A lower bound from overlapping impurity models for an acyclic C₁₄H₁₆ hydrocarbon in the Hubbard model

The molecule is C₁₄H₁₆, with the SMILES C=CC=CC(=C)C(=C)C=CC(=C)C=C. Its 14 carbons, numbered in that order, have one π orbital each, and the 13 bonds are 1–2–3–4–5–6, 7–8, 9–10–11–12, 13–14, 5–7, 7–9 and 11–13. The Hamiltonian is H = −t Σ hᵢⱼ + U Σ nᵢ↑nᵢ↓, where hᵢⱼ = Σσ (c†ᵢσ cⱼσ + h.c.) hops along a bond. Here t = 1 and U = 1.5, so energies are in units of t.

We bound E₀, the lowest energy of this finite lattice model with 14 π electrons, by writing H as small impurity models plus free electrons.

Bounds are rounded outwards (lower ones down, upper ones up). Gaps and their percentages come from the printed numbers.

The Hückel levels are ±2.159, ±1.899, ±1.577, ±1.127, ±0.783, ±0.467 and ±0.375, so 14 free electrons close a shell below a gap of 0.750. The best determinant found, which breaks spin symmetry with |n↑ − n↓| up to 0.25, gives −11.528 and a matrix-product state of bond dimension 320 gives E₀ ≤ −12.253. The difference, 0.725, serves as the correlation energy.

Let P be the spin-summed density matrix of free electrons at a temperature τ. For τ = 0.3, the best of seven tried for single atoms, the chemical potential is 0.00 and the occupations, each rounded from its full value, are over 1.99 (×2), 1.99, 1.95, 1.86, 1.65, 1.56, 0.44, 0.35, 0.14, 0.05, 0.01 and under 0.01 (×2). In P, atom i is tied to just one other orbital, its bath fᵢ ∝ Σ Pᵢⱼcⱼ over j ≠ i. Since 1.5n↑n↓ = 0.75(n − 1)² + 0.75(n − 1), we take from H, for each atom, the two-orbital piece 0.75(nᵢ − 1)² − vΣσ(c†ᵢσfᵢσ + h.c.), with fᵢ normalized. What remains has no interaction, and the lowest energies of all the parts add up to a lower bound, although the fᵢ overlap. A piece's lowest energy is 0.375 − √(0.140625 + 4v²). Below, fᵢ is row i of 100P, rounded and without its smallest entries; v is tuned; and the slack is the piece's mean in the trial state less its bound.

atom | fᵢ ∝ | v | energy ≥ | slack
1 | 77c₂ − 23c₄ + 10c₆ + 4c₇ | 0.26 | −0.2662 | 0.037
2 | 77c₁ + 54c₃ − 10c₅ + 4c₈ | 0.47 | −0.6371 | 0.029
3 | 67c₄ + 54c₂ − 19c₆ − 8c₇ + 3c₁₀ | 0.37 | −0.4546 | 0.048
4 | 67c₃ + 50c₅ − 23c₁ − 11c₈ − 7c₉ | 0.31 | −0.3496 | 0.051
5 | 69c₆ + 50c₄ + 40c₇ − 10c₂ − 8c₁₀ + 3c₁₂ | 0.6 | −0.8823 | 0.040
6 | 69c₅ − 19c₃ − 19c₈ − 11c₉ + 10c₁ + 3c₁₁ | 0.2 | −0.1733 | 0.058
7 | 70c₈ + 49c₉ + 40c₅ − 8c₃ − 8c₁₁ + 4c₁ + 4c₁₄ | 0.6 | −0.8823 | 0.038
8 | 70c₇ − 20c₁₀ − 19c₆ − 11c₄ + 8c₁₂ + 4c₂ + 4c₁₃ | 0.22 | −0.2032 | 0.052
9 | 69c₁₀ + 49c₇ − 19c₁₂ − 11c₆ − 10c₁₃ − 7c₄ | 0.34 | −0.4016 | 0.048
10 | 69c₉ + 48c₁₁ − 20c₈ − 14c₁₄ − 8c₅ + 3c₃ | 0.37 | −0.4546 | 0.044
11 | 68c₁₂ + 48c₁₀ + 45c₁₃ − 8c₇ + 3c₆ | 0.48 | −0.6557 | 0.043
12 | 68c₁₁ − 23c₁₄ − 19c₉ + 8c₈ + 3c₅ | 0.2 | −0.1733 | 0.056
13 | 81c₁₄ + 45c₁₁ − 10c₉ + 4c₈ | 0.63 | −0.9397 | 0.023
14 | 81c₁₃ − 23c₁₂ − 14c₁₀ + 4c₇ | 0.3 | −0.3326 | 0.026

The 14 pieces add up to at least −6.8061. H's one-body matrix less theirs has eigenvalues e = ±1.1769, ±0.9600, ±0.6584, ±0.2922, ±0.0305, ±0.0022 and ±0.0010, and the remainder is Σ e(n − 1) over those orbitals. With 14 electrons Σ e(n − 1) is at least −6.243, so E₀ ≥ −6.243 − 6.8061 = −13.0491. The 14 pieces' slacks add up to 0.593, which is 74% of the 0.7961 between this and the upper bound. The pieces take so much hopping that the gap at the Fermi level shrinks from 0.750 to almost nothing in the remainder.

With P unrounded, τ sets how far the baths reach. A piece can also be a bond with its baths (orthogonalized to it and each other), any one-body terms and tuned shares of U. Each bound is found and verified in about 0.3 s for atoms and 1.6 s for bonds, and gaps are shares of the correlation energy.

τ | neighbours' share of Σ Pᵢⱼ², i ≠ j | E₀ ≥ from 14 atoms | gap | E₀ ≥ from 13 bonds | gap
0.1 | 86% | −13.272 | 141% | −12.447 | 27%
0.2 | 90% | −13.108 | 118% | −12.476 | 31%
0.3 | 93% | −13.037 | 108% | −12.487 | 32%
0.5 | 97% | −13.122 | 120% | −12.457 | 28%
0.7 | 99% | −13.308 | 146% | −12.452 | 27%
1 | 99.5% | −13.532 | 176% | −12.494 | 33%
2 | >99.9% | −13.760 | 208% | −12.569 | 44%

Without baths, the bounds and gaps are −16.777 (624%) for atoms, −14.903 (366%) for bonds, −13.443 (164%) for triples and −12.622 (51%) for connected sets of four. At best, −12.447 ≤ E₀ ≤ −12.253. At other U, the best of those temperatures give:

U | best determinant | E₀ ≤ | τ | E₀ ≥ from atoms | gap | τ | E₀ ≥ from bonds | gap
0.5 | −15.026 | −15.107 | 0.1 | −15.256 | 184% | 0.1 | −15.133 | 32%
1 | −13.276 | −13.601 | 0.2 | −14.052 | 139% | 0.1 | −13.692 | 28%
2 | −9.964 | −11.057 | 0.5 | −12.168 | 102% | 0.7 | −11.314 | 24%
4 | −6.039 | −7.581 | 1 | −9.355 | 115% | 1 | −7.955 | 24%
8 | −3.191 | −4.345 | 2 | −5.936 | 138% | 2 | −4.653 | 27%